TM gap above band 7 of a hexagonal photonic crystal of round rods, with plane group p6mm

Light in the plane of an infinite crystal obeys −∇²E = (2πν)² εE, for the field perpendicular to the plane, where ν is 1 over the vacuum wavelength. The cell is spanned by two unit vectors 120° apart. With centres in fractional coordinates, ε = 16 in discs of radius 0.11 centred at (1/3, 2/3) and (2/3, 1/3); and ε = 1 elsewhere. Bound max ν₇(k) and min ν₈(k) over the Brillouin zone.

Bounds, including that on |k|, are rounded outwards (lower ones down, upper ones up). So are the percentages that bound gap/midgap, which come from the printed bounds on ν.

Wave vectors are listed in the reciprocal basis, so exp(2πi G·r) is periodic for integers G = (h, j), and |G|² = (4/3)[h² + hj + j²]. The discs fill f = 2×π×0.11²/(√3/2) ≈ 0.08779 of the cell. So ε has mean 2.317 and Fourier coefficients 15 × f F S, where F = 2J₁(x)/x at x = 2π|G| × radius, and S is the mean of exp(−2πi G·r) over the centres. These are the first few, with each entry calculated from unrounded values:

G | G² | x | F | S | coefficient
(1, 0) | 4/3 | 0.80 | 0.922 | −0.5 | −0.607
(1, 1) | 4 | 1.38 | 0.779 | 1 | 1.026
(2, 0) | 16/3 | 1.60 | 0.714 | −0.5 | −0.470
(2, 1) | 28/3 | 2.11 | 0.537 | −0.5 | −0.354
(3, 0) | 12 | 2.39 | 0.436 | 1 | 0.574
(2, 2) | 16 | 2.76 | 0.305 | 1 | 0.401
(3, 1) | 52/3 | 2.88 | 0.266 | −0.5 | −0.175

Write [g] for a function's matrix in the kept plane waves. Ritz's method, with [ε], gives upper bounds. By Cauchy–Schwarz, multiplication by a positive g is at least the operator that is [1/g]⁻¹ on those waves and 0 on the rest. Apply that to g = c − ε, with a constant c > 16. The omitted waves then decouple and see ε = c. So replacing [ε] by c − [1/g]⁻¹ gives lower bounds, so long as each omitted wave has |k + G|² ≥ cν².

Symmetry and time reversal leave 1/12 of the zone, a triangle with corners Γ = (0, 0), M = (1/2, 0) and K = (1/3, 1/3). There |k| ≤ 0.667, so c = (least omitted |G| − 0.667)²/1.29², rounded down, serves up to ν = 1.29. Where a coarse search puts the edges:

waves | next G² | c | ν₇ at M | ν₈ at M | time
13 | 16/3 | 1.62 | ≤ 1.189, no lower bound | ≤ 1.330, no lower bound | 4 ms
43 | 52/3 | 7.34 | ≤ 1.000, no lower bound | ≤ 1.121, no lower bound | 6 ms
121 | 48 | 23.5 | [0.898, 0.935] | [1.024, 1.042] | 33 ms
349 | 388/3 | 68.8 | [0.9250, 0.9300] | [1.0366, 1.0385] | 0.3 s

With 349 waves, the symmetry points and corners have:

k | vacuum ν² | ν₇ | ν₈
Γ | 0, 4/3 (×6), 4 (×6) | [0.838, 0.846] | [1.200, 1.204]
M | 1/3 (×2), 1 (×2), 7/3 (×4) | [0.925, 0.930] | [1.036, 1.039]
K | 4/9 (×3), 16/9 (×3), 28/9 (×6) | [0.922, 0.928] | [1.085, 1.088]

The quadratic form is convex in k. So on a triangle, the top Ritz value in the centre's seven lowest states is greatest at a corner, and bounds ν₇ from above. Five triangles give ν₇ ≤ 0.9540, as the worst cell keeps the better bound that the same test gave on a larger cell, from which it was cut:

corners | its ν there | bound kept from a larger cell
Γ, (1/4, 0), (1/6, 1/6) | 0.8515, 0.8968, 0.9092 | –
(1/6, 1/6), (1/3, 1/12), K | 0.9201, 0.9245, 0.9602 | 0.9540 on (1/6, 1/6), M, K
(1/4, 0), (1/3, 1/12), (1/6, 1/6) | 0.8960, 0.9250, 0.9036 | –
(1/4, 0), M, (1/3, 1/12) | 0.9081, 0.9492, 0.9206 | –
(1/3, 1/12), M, K | 0.9323, 0.9417, 0.9509 | –

For ν₈, take the lower-bound form, replace it by its tangent in k at the centre, and add a large penalty, of rank seven, on its own seven lowest states there. The least eigenvalue is then at most ν₈², and concave in k, so it's least at a corner. Five triangles give ν₈ ≥ 1.0101:

corners | its ν there
Γ, (1/4, 0), (1/6, 1/6) | 1.1761, 1.0990, 1.0811
(1/6, 1/6), M, K | 1.0573, 1.0101, 1.0485
(1/4, 0), (1/3, 1/12), (1/6, 1/6) | 1.1010, 1.0506, 1.0911
(1/4, 0), (3/8, 0), (1/3, 1/12) | 1.0981, 1.0548, 1.0547
(3/8, 0), M, (1/3, 1/12) | 1.0542, 1.0233, 1.0550

Now bisect the worst cell repeatedly, each half keeping its parent's bound if that is better.

triangles | max ν₇ ≤ | min ν₈ ≥ | gap/midgap ≥ | time
1 + 1 | 0.9885 | 0.9884 | not proved | 72 ms
5 + 5 | 0.9540 | 1.0101 | 5.7% | 0.4 s
20 + 20 | 0.9317 | 1.0365 | 10.6% | 1.9 s
80 + 20 | 0.9300 | 1.0365 | 10.8% | 3.1 s

So 0.9300 < ν < 1.0365 has no TM mode. Conversely ν₇ ≥ 0.9250 at M and ν₈ ≤ 1.0385 there too, which encloses both edges and limits the ratio to 11.6%. Before rounding, the cutoff's uncertainty in those two levels makes up nearly all of the enclosures' combined width. Those two Ritz states hold 65% and 41% of their electric energy where ε = 16.

With 151 waves and other sizes:

radius | max ν₇ | min ν₈
0.095 | [0.935, 1.022] | [1.037, 1.081]
0.105 | [0.892, 0.958] | [1.023, 1.049]
0.115 | [0.866, 0.911] | [1.005, 1.033]
0.125 | [0.848, 0.881] | [0.977, 1.017]

Raising ε anywhere lowers every frequency, so 0.958 < ν < 1.005 stays free of TM modes even if each radius errs independently by up to 0.005.